Kerr modes with hopping on an infinite ladder with crossed diagonals

The a are boson annihilation operators, with no limit on the numbers n = a†a. H is the sum of h over all shifts of the site numbers by multiples of 2. Enclose the ground-state energy per cell, e₀, for
  (a) h = −8a₁†a₁ − 8a₂†a₂ + a₁†²a₁² + a₂†²a₂² − (2a₂†a₁ + 2a₃†a₁ + 6a₄†a₁ + 6a₃†a₂ + 2a₄†a₂ + h.c.)
  (b) h = −8a₁†a₁ − 8a₂†a₂ + a₁†²a₁² + a₂†²a₂² − (2a₂†a₁ + 6a₃†a₁ + a₄†a₁ + a₃†a₂ + 6a₄†a₂ + h.c.)
  (c) h = a₁†²a₁² + a₂†²a₂² − (6a₂†a₁ + a₃†a₁ + a₄†a₁ + a₃†a₂ + 6a₄†a₂ + h.c.)
  (d) h = −2a₁†a₁ − 2a₂†a₂ + a₁†²a₁² + a₂†²a₂² − (2a₂†a₁ + 3a₃†a₁ + 3a₄†a₁ + 3a₃†a₂ + 2a₄†a₂ + h.c.)

Bounds are rounded outwards (lower ones down, upper ones up). Percentages come from the rounded numbers as printed.

(a) With |A|² = A†A, put each term that changes the n's into a square:
  2|a₁ − a₂|² = 2a₁†a₁ + 2a₂†a₂ − (2a₂†a₁ + h.c.)
  2|a₁ − a₃|² = 2a₁†a₁ + 2a₃†a₃ − (2a₃†a₁ + h.c.)
  6|a₁ − a₄|² = 6a₁†a₁ + 6a₄†a₄ − (6a₄†a₁ + h.c.)
  6|a₂ − a₃|² = 6a₂†a₂ + 6a₃†a₃ − (6a₃†a₂ + h.c.)
  2|a₂ − a₄|² = 2a₂†a₂ + 2a₄†a₄ − (2a₄†a₂ + h.c.)
Since a†²a² = n(n − 1), what is left, up to shifts, is a function of each whole number n:
  n₁(n₁ − 1) − 26n₁ ≥ −182, at n₁ = 13
  n₂(n₂ − 1) − 26n₂ ≥ −182, at n₂ = 13
The squares are nonnegative, so adding all this gives e₀ ≥ −364.

For an upper bound, take coherent states with α = (3.5, 3.5) in every cell, which replace each a and a† by its α. Then ⟨h⟩ = −8·12.25 − 8·12.25 + 150.0625 + 150.0625 − 4·12.25 − 4·12.25 − 12·12.25 − 12·12.25 − 4·12.25 = −336.875.

Hence −364 ≤ e₀ ≤ −336.875, a gap of 8.1% of the trial energy's depth below the vacuum (at 0).

(b) Take
  2|a₁ − a₂|² = 2a₁†a₁ + 2a₂†a₂ − (2a₂†a₁ + h.c.)
  6|a₁ − a₃|² = 6a₁†a₁ + 6a₃†a₃ − (6a₃†a₁ + h.c.)
  |a₁ − a₄|² = a₁†a₁ + a₄†a₄ − (a₄†a₁ + h.c.)
  |a₂ − a₃|² = a₂†a₂ + a₃†a₃ − (a₃†a₂ + h.c.)
  6|a₂ − a₄|² = 6a₂†a₂ + 6a₄†a₄ − (6a₄†a₂ + h.c.)
What is left, up to shifts, is
  n₁(n₁ − 1) − 24n₁ ≥ −156, at n₁ = 12
  n₂(n₂ − 1) − 24n₂ ≥ −156, at n₂ = 12
So e₀ ≥ −312.

For an upper bound, take coherent states with α = (3.5, 3.5) in every cell. Then ⟨h⟩ = −8·12.25 − 8·12.25 + 150.0625 + 150.0625 − 4·12.25 − 12·12.25 − 2·12.25 − 2·12.25 − 12·12.25 = −287.875.

Hence −312 ≤ e₀ ≤ −287.875, a gap of 8.4% of the trial energy's depth below the vacuum (at 0).

(c) Take
  (3/10)|5a₁ − 4a₂|² = (15/2)a₁†a₁ + (24/5)a₂†a₂ − (6a₂†a₁ + h.c.)
  |a₁ − a₃|² = a₁†a₁ + a₃†a₃ − (a₃†a₁ + h.c.)
  (1/12)|4a₁ − 3a₄|² = (4/3)a₁†a₁ + (3/4)a₄†a₄ − (a₄†a₁ + h.c.)
  (1/12)|3a₂ − 4a₃|² = (3/4)a₂†a₂ + (4/3)a₃†a₃ − (a₃†a₂ + h.c.)
  6|a₂ − a₄|² = 6a₂†a₂ + 6a₄†a₄ − (6a₄†a₂ + h.c.)
What is left, up to shifts, is
  n₁(n₁ − 1) − (73/6)n₁ ≥ −259/6, at n₁ = 7
  n₂(n₂ − 1) − (183/10)n₂ ≥ −93, at n₂ = 10
So e₀ ≥ −817/6 ≥ −136.1667.

For an upper bound, take coherent states with α = (2.5, 3) in every cell. Then ⟨h⟩ = 39.0625 + 81 − 12·7.5 − 2·6.25 − 2·7.5 − 2·7.5 − 12·9 = −120.4375.

Hence −136.1667 ≤ e₀ ≤ −120.4375, a gap of 13% of the trial energy's depth below the vacuum (at 0).

(d) Take
  2|a₁ − a₂|² = 2a₁†a₁ + 2a₂†a₂ − (2a₂†a₁ + h.c.)
  3|a₁ − a₃|² = 3a₁†a₁ + 3a₃†a₃ − (3a₃†a₁ + h.c.)
  3|a₁ − a₄|² = 3a₁†a₁ + 3a₄†a₄ − (3a₄†a₁ + h.c.)
  3|a₂ − a₃|² = 3a₂†a₂ + 3a₃†a₃ − (3a₃†a₂ + h.c.)
  2|a₂ − a₄|² = 2a₂†a₂ + 2a₄†a₄ − (2a₄†a₂ + h.c.)
What is left, up to shifts, is
  n₁(n₁ − 1) − 16n₁ ≥ −72, at n₁ = 8
  n₂(n₂ − 1) − 14n₂ ≥ −56, at n₂ = 7
So e₀ ≥ −128.

For an upper bound, take coherent states with α = (2.8, 2.6) in every cell. Then ⟨h⟩ = −2·7.84 − 2·6.76 + 61.4656 + 45.6976 − 4·7.28 − 6·7.84 − 6·7.28 − 6·7.28 − 4·6.76 = −112.5968.

Hence −128 ≤ e₀ ≤ −112.5968, a gap of 14% of the trial energy's depth below the vacuum (at 0).